Three-index conditions on a few orbitals: isocyanogen (CNCN), (8e, 8o)

The model geometry is linear, with these bond lengths in Å: C1–N1 1.16; C1–N2 1.31; C2–N2 1.19. H is the Coulomb Hamiltonian of 8 electrons in the 8 natural orbitals of a ¹A₁ CASSCF/cc-pVDZ solution, with 9 inner orbitals (9 a₁) kept full. This finite model is defined by its integrals in double precision, and its lower bounds say nothing about the continuum.

Orbitals (C2v labels; main atomic weights):
1 (b₁), 2 (b₂): π(C1–N2, C2–N2); N2 2p 57%, C1 2p 19%
3 (b₁), 4 (b₂): π(C1–N1); N1 2p 47%, C1 2p 29%
5 (b₁), 6 (b₂): π*(C1–N1); N1 2p 40%, C1 2p 34%
7 (b₁), 8 (b₂): π*(C1–N2, C2–N2); C2 2p 44%, N2 2p 29%

The determinant Φ with occupations |22220000⟩ lies at −184.5693 hartree. E is H's lowest singlet eigenvalue, in millihartree (mEh) from there, and −E will be called the correlation energy. On which orbitals must T1 and T2′ be imposed to mend the DQG lower bound?

Energy bounds are rounded outwards (lower ones down, upper ones up). The gaps and percentages that follow come from the printed numbers.

⟨H⟩ is linear in the one- and two-electron density matrices (the moments), so its minimum under conditions that every state obeys is a lower bound, here certified in interval arithmetic. The minimizing moments are called the optimum. With annihilators a, occupations n = a†a and their total N, ⟨B†B⟩ ≥ 0 for any linear combination B of monomials aa (D), a†a† (Q) or a†a (G). For aaa (T1) or a†aa (T2), the three-electron terms cancel in ⟨B†B + BB†⟩ ≥ 0. T2′ is ⟨B†B + CC†⟩ ≥ 0, where C is of type a†aa and B adds single annihilators to it. The moments are spin-invariant, and obey the sum rules ⟨X(N − 8)⟩ = ⟨XS_z⟩ = 0 for X = 1 or a†a.

Full CI (900 ¹A₁ functions) gives a state Ψ with the leading weights |22220000⟩ 0.892, |22111100⟩ 0.017, |22022000⟩ 0.013, |22200200⟩ 0.013, |11220011⟩ 0.0065, |12121010⟩ 0.0061 and occupations 1.957, 1.957, 1.929, 1.929, 0.071, 0.071, 0.043, 0.043. Ψ proves E ≤ −152.484 and is numerically exact, so a lower bound's gap to that is its own slack. DQG gives E ≥ −167.56 in 0.2 s, a gap of 15.076 mEh, or 9.9% of the correlation energy.

Restricted to k orbitals, T1 and T2′ are matrices with one row for each operator, or k(2k² − k + 1) spin-adapted rows. The DQG optimum, with (uncertified) occupations 1.950, 1.950, 1.916, 1.916, 0.084, 0.084, 0.050, 0.050, violates them by over 10⁻⁵ on 0 of the 28 pairs, 16 of the 56 triples and 56 of the 70 quadruples of orbitals. An eigenvalue is the least value of a condition's mean square over B with coefficients of norm 1. Each line below adds the conditions on one of the most violated sets to DQG, or on all sets of a size at once, as separate matrices.
orbitals | rows | lowest eigenvalue | E ≥ | DQG gap closed
{1,3,8} | 48 | −0.0016 | −167.56 | 0%
{2,4,7} | 48 | −0.0016 | −167.56 | 0%
{1,5,8} | 48 | −0.0012 | −167.56 | 0%
{3,4,5,6} | 116 | −0.0052 | −167.53 | 0.2%
{1,2,7,8} | 116 | −0.0049 | −167.48 | 0.5%
{1,3,5,7} | 116 | −0.0046 | −167.06 | 3.3%
{2,4,6,8} | 116 | −0.0046 | −167.06 | 3.3%
all pairs | 392 | – | −167.56 | 0%
all triples | 2688 | – | −167.48 | 0.5%
all quadruples | 8120 | – | −166.57 | 6.6%

Now grow the best of those quadruples, 1 [π(C1–N2, C2–N2)], 3 [π(C1–N1)], 5 [π*(C1–N1)] and 7 [π*(C1–N2, C2–N2)], by adding each time the orbital that exposes the lowest eigenvalue. The DQG optimum violates T1 on the set. Take B₁ = a₇↑a₃↑a₁↑ and B₂ = a₅↑a₃↑a₁↑ (braces are anticommutators).
rounded mean of | Ψ | DQG
{B₁†, B₁} = n₁↑n₃↑n₇↑ + (1−n₁↑)(1−n₃↑)(1−n₇↑) = 1 − n₁↑ − n₃↑ − n₇↑ + n₁↑n₃↑ + n₁↑n₇↑ + n₃↑n₇↑ | 0.0006 | 0.0002
{B₂†, B₂} = n₁↑n₃↑n₅↑ + (1−n₁↑)(1−n₃↑)(1−n₅↑) | 0.0012 | 0.0000
{B₁†, B₂} = [n₁↑n₃↑ − (1−n₁↑)(1−n₃↑)]a†₇↑a₅↑ = −(1 − n₁↑ − n₃↑)a†₇↑a₅↑ | −0.0001 | 0.0022
In the last column B₂ has a mean square of about zero, which by Cauchy–Schwarz leaves no room for such a cross term. For B = B₁ − B₂, ⟨B†B + BB†⟩ = 0.0002 + 0.0000 − 2×0.0022 = −0.0042, against 0.0020 in Ψ.
The DQG optimum violates T2′ on the set. Take B₁ = a†₇↓a₇↑a₅↑, B₂ = a†₁↓a₅↑a₁↑ and B₃ = a†₃↓a₇↑a₁↑.
rounded mean of | Ψ | DQG
{B₁†, B₁} = n₅↑n₇↑(1−n₇↓) + (1−n₅↑)(1−n₇↑)n₇↓ = n₇↓ + n₅↑n₇↑ − n₅↑n₇↓ − n₇↑n₇↓ | 0.0092 | 0.0094
{B₂†, B₂} = n₁↑(1−n₁↓)n₅↑ + (1−n₁↑)n₁↓(1−n₅↑) | 0.0088 | 0.0037
{B₃†, B₃} = n₁↑(1−n₃↓)n₇↑ + (1−n₁↑)n₃↓(1−n₇↑) | 0.0079 | 0.0036
{B₁†, B₂} = −[n₅↑ + (1−n₅↑)]a†₁↓a†₇↑a₇↓a₁↑ = −a†₁↓a†₇↑a₇↓a₁↑ | 0.0036 | 0.0033
{B₁†, B₃} = [n₇↑ + (1−n₇↑)]a†₃↓a†₅↑a₇↓a₁↑ = a†₃↓a†₅↑a₇↓a₁↑ | −0.0044 | −0.0050
{B₂†, B₃} = −[n₁↑ + (1−n₁↑)]a†₃↓a†₅↑a₇↑a₁↓ = −a†₃↓a†₅↑a₇↑a₁↓ | 0.0036 | 0.0014
For B = B₁ − B₂ + B₃, the last column gives ⟨B†B + BB†⟩ = 0.0094 + 0.0037 + 0.0036 − 2×0.0033 − 2×0.0050 − 2×0.0014 = −0.0027, against 0.0027 in Ψ. With 116 rows on {1,3,5,7} (0.3 s), E ≥ −167.06: 3.3% of the DQG gap is closed.

Adding orbital 2, 4, 6 or 8 would expose an eigenvalue of −0.0051, −0.0024, −0.0021 or −0.0032, so 2 [π(C1–N2, C2–N2)] is next. The previous optimum violates T1 on the enlarged set. Take B₁ = a₅↑a₂↓a₁↑, B₂ = a₅↑a₃↑a₂↓ and B₃ = a₇↑a₃↑a₂↓.
rounded mean of | Ψ | optimum
{B₁†, B₁} = n₁↑n₂↓n₅↑ + (1−n₁↑)(1−n₂↓)(1−n₅↑) = 1 − n₁↑ − n₂↓ − n₅↑ + n₁↑n₂↓ + n₁↑n₅↑ + n₂↓n₅↑ | 0.0282 | 0.0273
{B₂†, B₂} = n₂↓n₃↑n₅↑ + (1−n₂↓)(1−n₃↑)(1−n₅↑) | 0.0098 | 0.0072
{B₃†, B₃} = n₂↓n₃↑n₇↑ + (1−n₂↓)(1−n₃↑)(1−n₇↑) | 0.0107 | 0.0061
{B₁†, B₂} = −[n₂↓n₅↑ − (1−n₂↓)(1−n₅↑)]a†₁↑a₃↑ = (1 − n₂↓ − n₅↑)a†₁↑a₃↑ | −0.0076 | −0.0034
{B₁†, B₃} = −[n₂↓ + (1−n₂↓)]a†₁↑a†₅↑a₇↑a₃↑ = −a†₁↑a†₅↑a₇↑a₃↑ | 0.0068 | 0.0053
{B₂†, B₃} = [n₂↓n₃↑ − (1−n₂↓)(1−n₃↑)]a†₅↑a₇↑ = −(1 − n₂↓ − n₃↑)a†₅↑a₇↑ | 0.0043 | 0.0063
For B = B₁ + 3B₂ − 3B₃, the last column gives ⟨B†B + BB†⟩ = 0.0273 + 9×0.0072 + 9×0.0061 − 6×0.0034 − 6×0.0053 − 18×0.0063 = −0.0186, against 0.0489 in Ψ.
The previous optimum violates T2′ on the enlarged set. Take B₁ = a†₂↓a₇↓a₁↑, B₂ = a†₂↑a₅↑a₃↑ and B₃ = a†₂↑a₇↑a₁↑, with {B₁†, B₂} = 0.
rounded mean of | Ψ | optimum
{B₁†, B₁} = n₁↑(1−n₂↓)n₇↓ + (1−n₁↑)n₂↓(1−n₇↓) = n₂↓ − n₁↑n₂↓ + n₁↑n₇↓ − n₂↓n₇↓ | 0.0111 | 0.0069
{B₂†, B₂} = (1−n₂↑)n₃↑n₅↑ + n₂↑(1−n₃↑)(1−n₅↑) | 0.0095 | 0.0065
{B₃†, B₃} = n₁↑(1−n₂↑)n₇↑ + (1−n₁↑)n₂↑(1−n₇↑) | 0.0093 | 0.0060
{B₁†, B₃} = −[n₁↑ + (1−n₁↑)]a†₂↑a†₇↓a₇↑a₂↓ = −a†₂↑a†₇↓a₇↑a₂↓ | −0.0015 | −0.0044
{B₂†, B₃} = [(1−n₂↑) + n₂↑]a†₃↑a†₅↑a₇↑a₁↑ = a†₃↑a†₅↑a₇↑a₁↑ | −0.0079 | −0.0061
For B = B₁ + 2B₂ + 2B₃, the last column gives ⟨B†B + BB†⟩ = 0.0069 + 4×0.0065 + 4×0.0060 − 4×0.0044 − 8×0.0061 = −0.0095, against 0.0171 in Ψ. With 230 rows on {1,2,3,5,7} (0.4 s), E ≥ −166.83: 4.8% of the DQG gap is closed.

Adding orbital 4, 6 or 8 would expose an eigenvalue of −0.0087, −0.0070 or −0.0082, so 4 [π(C1–N1)] is next. The previous optimum violates T1 on the enlarged set. Take B₁ = a₅↑a₄↑a₃↑ and B₂ = a₇↑a₄↑a₁↑.
rounded mean of | Ψ | optimum
{B₁†, B₁} = n₃↑n₄↑n₅↑ + (1−n₃↑)(1−n₄↑)(1−n₅↑) = 1 − n₃↑ − n₄↑ − n₅↑ + n₃↑n₄↑ + n₃↑n₅↑ + n₄↑n₅↑ | 0.00810 | 0.00622
{B₂†, B₂} = n₁↑n₄↑n₇↑ + (1−n₁↑)(1−n₄↑)(1−n₇↑) | 0.00889 | 0.00588
{B₁†, B₂} = [n₄↑ + (1−n₄↑)]a†₃↑a†₅↑a₇↑a₁↑ = a†₃↑a†₅↑a₇↑a₁↑ | −0.00792 | −0.00623
In the last column the cross term's size exceeds the Cauchy–Schwarz limit √(0.00622×0.00588) = 0.00605. For B = B₁ + B₂, ⟨B†B + BB†⟩ = 0.00622 + 0.00588 − 2×0.00623 = −0.00036, against 0.00115 in Ψ.
The previous optimum violates T2′ on the enlarged set. Take B₁ = a†₂↓a₇↑a₃↑, B₂ = a†₄↓a₅↑a₁↑, B₃ = a†₂↓a₅↑a₁↑ and B₄ = a†₂↓a₇↑a₁↑, with {B₁†, B₂} = 0.
rounded mean of | Ψ | optimum
{B₁†, B₁} = (1−n₂↓)n₃↑n₇↑ + n₂↓(1−n₃↑)(1−n₇↑) = n₂↓ − n₂↓n₃↑ − n₂↓n₇↑ + n₃↑n₇↑ | 0.02797 | 0.02657
{B₂†, B₂} = n₁↑(1−n₄↓)n₅↑ + (1−n₁↑)n₄↓(1−n₅↑) | 0.01845 | 0.01436
{B₃†, B₃} = n₁↑(1−n₂↓)n₅↑ + (1−n₁↑)n₂↓(1−n₅↑) | 0.01043 | 0.00721
{B₄†, B₄} = n₁↑(1−n₂↓)n₇↑ + (1−n₁↑)n₂↓(1−n₇↑) | 0.00902 | 0.00640
{B₁†, B₃} = [(1−n₂↓) + n₂↓]a†₃↑a†₇↑a₅↑a₁↑ = a†₃↑a†₇↑a₅↑a₁↑ | −0.00678 | −0.00535
{B₁†, B₄} = [(1−n₂↓)n₇↑ − n₂↓(1−n₇↑)]a†₃↑a₁↑ = −(n₂↓ − n₇↑)a†₃↑a₁↑ | −0.00773 | −0.00415
{B₂†, B₃} = −[n₁↑n₅↑ − (1−n₁↑)(1−n₅↑)]a†₂↓a₄↓ = (1 − n₁↑ − n₅↑)a†₂↓a₄↓ | −0.00288 | 0.00119
{B₂†, B₄} = −[n₁↑ + (1−n₁↑)]a†₂↓a†₅↑a₇↑a₄↓ = −a†₂↓a†₅↑a₇↑a₄↓ | 0.00362 | 0.00406
{B₃†, B₄} = [n₁↑(1−n₂↓) − (1−n₁↑)n₂↓]a†₅↑a₇↑ = (n₁↑ − n₂↓)a†₅↑a₇↑ | −0.00435 | −0.00468
For B = B₁ − B₂ + 3B₃ + 3B₄, the last column gives ⟨B†B + BB†⟩ = 0.02657 + 0.01436 + 9×0.00721 + 9×0.00640 − 6×0.00535 − 6×0.00415 − 6×0.00119 − 6×0.00406 − 18×0.00468 = −0.00932, against 0.05167 in Ψ. With 402 rows on {1,2,3,4,5,7} (0.6 s), E ≥ −165.71: 12% of the DQG gap is closed.

Adding orbital 6 or 8 would expose an eigenvalue of −0.014 or −0.0093, so 6 [π*(C1–N1)] is next. With 644 rows on {1,2,3,4,5,6,7} (1.5 s), E ≥ −162.17: 36% of the DQG gap is closed.

Orbital 8 [π*(C1–N2, C2–N2)] comes last. With 968 rows on {1,2,3,4,5,6,7,8} (3.6 s), E ≥ −154.202: 89% of the DQG gap is closed, and 1.718 mEh (1.1% of the correlation energy) is left.

Leaving one orbital out loses part of the full gain, from DQG to T1 and T2′ on all orbitals:
orbital | occupation in Ψ | E ≥ | share of the full gain lost
1 [π(C1–N2, C2–N2)] | 1.957 | −162.44 | 62%
2 [π(C1–N2, C2–N2)] | 1.957 | −162.44 | 62%
3 [π(C1–N1)] | 1.929 | −162.47 | 62%
4 [π(C1–N1)] | 1.929 | −162.47 | 62%
5 [π*(C1–N1)] | 0.071 | −162.63 | 63%
6 [π*(C1–N1)] | 0.071 | −162.63 | 63%
7 [π*(C1–N2, C2–N2)] | 0.043 | −162.17 | 60%
8 [π*(C1–N2, C2–N2)] | 0.043 | −162.17 | 60%